Four strictly correlated electrons in a dome-shaped dot

In the continuous plane, four electrons have a density ρ ∝ (1 − r²/4) for r < 2. Pairs at distance d repel with w = exp(−d/2)/d. V is the least mean repulsion of any plan, a joint distribution of the 4 positions with density ρ.

Bounds on V are rounded outwards (lower ones down, upper ones up), and percentages come from the printed numbers unless stated otherwise.

A first bound uses only ∫r²ρ = 4·(4/3) = 16/3. As Σ_{i<j} d² = 4Σ|r_i|² − |Σr_i|², the mean d² of the 6 pairs is at most (2/3)·(16/3) ≈ 3.56, and since w is falling and convex in d², V is at least 6 times w at that d²: V ≥ 1.23.

Upper bounds. The mean number N(r) within r is 1, 2, … at r = 0.732, 1.08, 1.41. Cut ρ into 1600 thin annuli of equal weight, deal them into 400 equally likely configurations, optimize each one's angles and rotate it at random. Placing electrons at N(r) = t, 1 + t, 2 + t, … for 0 < t < 1 gives V ≤ 1.61820, the zigzag t, 2 − t, 2 + t, 4 − t gives 1.57131, and annealing the deal gives 1.56748 (5 s).

Lower bounds. Suppose w ≥ g = u(r) + u(r′) + Σ_{l≤L} K_l(r, r′) cos lθ at all radii and mutual angles θ, where each kernel K_l is positive semidefinite. Summed over all pairs and self-pairs, its term is a sum of squared multipole moments, which average at least those of ρ (zero for l > 0). So V ≥ 3∫ρu + ½∬ρρK₀ − ½Σ∫ρK_l(r, r). A semidefinite program finds g in 16 radial splines, and interval arithmetic checks it everywhere, lowering it slightly where needed. Gaps to the best plan are relative to its repulsion:
L | unknowns | V ≥ | gap | time | g at r = r′ = 1.1
0 | 136 | 1.12261 | 28% | 4 s | 0.151
1 | 272 | 1.51941 | 3.1% | 6 s | 0.281 + 0.163 cos θ
2 | 408 | 1.56549 | 0.13% | 7 s | 0.339 + 0.233 cos θ + 0.046 cos 2θ
3 | 544 | 1.56564 | 0.12% | 5 s | 0.339 + 0.233 cos θ + 0.046 cos 2θ
Terms of g under 0.0005 in size are left out.

So 1.56564 ≤ V ≤ 1.56748. What follows is uncertified. In the best plan, multipole fluctuations account for 7% of the unrounded gap (l = 1), 14% (l = 2) and 6% (l = 3). The rest is any other l, w − g on the plan's pairs, and discretization.

The bound's derivative approximates the Kantorovich potential v = δV/δρ; a trap −v would balance the repulsion. The last three columns are averages over the best plan, for an electron at r and for the count within r:
r | N(r) | ρ | v − v(1.8) | outward force | distance to nearest neighbour | count's variance
0.32 | 0.20 | 0.62 | 0.997 | 0.51 | 1.3 | 0.16
0.56 | 0.60 | 0.59 | 0.851 | 0.67 | 1.4 | 0.24
0.73 | 0.99 | 0.55 | 0.729 | 0.72 | 1.4 | 0.01
0.88 | 1.40 | 0.51 | 0.617 | 0.73 | 1.4 | 0.24
1 | 1.75 | 0.48 | 0.527 | 0.75 | 1.4 | 0.19
1.1 | 2.05 | 0.44 | 0.451 | 0.78 | 1.4 | 0.20
1.3 | 2.67 | 0.37 | 0.302 | 0.72 | 1.4 | 0.23
1.4 | 2.96 | 0.32 | 0.233 | 0.68 | 1.4 | 0.17
1.6 | 3.48 | 0.23 | 0.108 | 0.59 | 1.5 | 0.25
1.8 | 3.86 | 0.12 | 0 | 0.50 | 1.8 | 0.12

How closely the rounded series for g follow w at r = r′ = 1.1 (rounded and not yet lowered, they can slightly exceed it):
θ | w | L = 1 | L = 2 | L = 3
15° | 3.017 | 0.438 | 0.604 | 0.604
30° | 1.321 | 0.422 | 0.564 | 0.564
45° | 0.780 | 0.396 | 0.504 | 0.504
60° | 0.524 | 0.363 | 0.433 | 0.433
75° | 0.382 | 0.323 | 0.359 | 0.359
90° | 0.295 | 0.281 | 0.293 | 0.293
105° | 0.239 | 0.239 | 0.239 | 0.239
120° | 0.202 | 0.200 | 0.200 | 0.200
150° | 0.163 | 0.140 | 0.160 | 0.160
180° | 0.151 | 0.118 | 0.152 | 0.152

Each program's dual is a relaxed pair distribution. In any plan 4 + 2⟨Σ_{i<j} cos lθ⟩ is a mean square, but these distributions need to keep it nonnegative only for l ≤ L:
l | L = 1 | L = 2 | L = 3 | plan
1 | 0.1 | 0.2 | 0.2 | 0.2
2 | −5 | 0.2 | 0.2 | 0.1
3 | 13 | 1.7 | 1.8 | 1.5
4 | 6 | 13 | 13 | 11
5 | −5 | −1.3 | −1.6 | 2.1
6 | 7 | 3 | 3 | 1.9

Some of the plan's configurations, as radii and angles from the outermost, with their repulsion before rounding:
1.5 at 0°, 1.4 at 146°, 1.1 at 253°, 0.23 at 72°: repulsion 1.57
1.6 at 0°, 1.3 at 164°, 0.98 at 264°, 0.39 at 71°: repulsion 1.57
1.6 at 0°, 1.2 at 172°, 0.92 at 270°, 0.51 at 75°: repulsion 1.57
1.7 at 0°, 1.1 at 176°, 0.84 at 275°, 0.61 at 75°: repulsion 1.56
1.8 at 0°, 1.1 at 179°, 0.77 at 280°, 0.69 at 76°: repulsion 1.54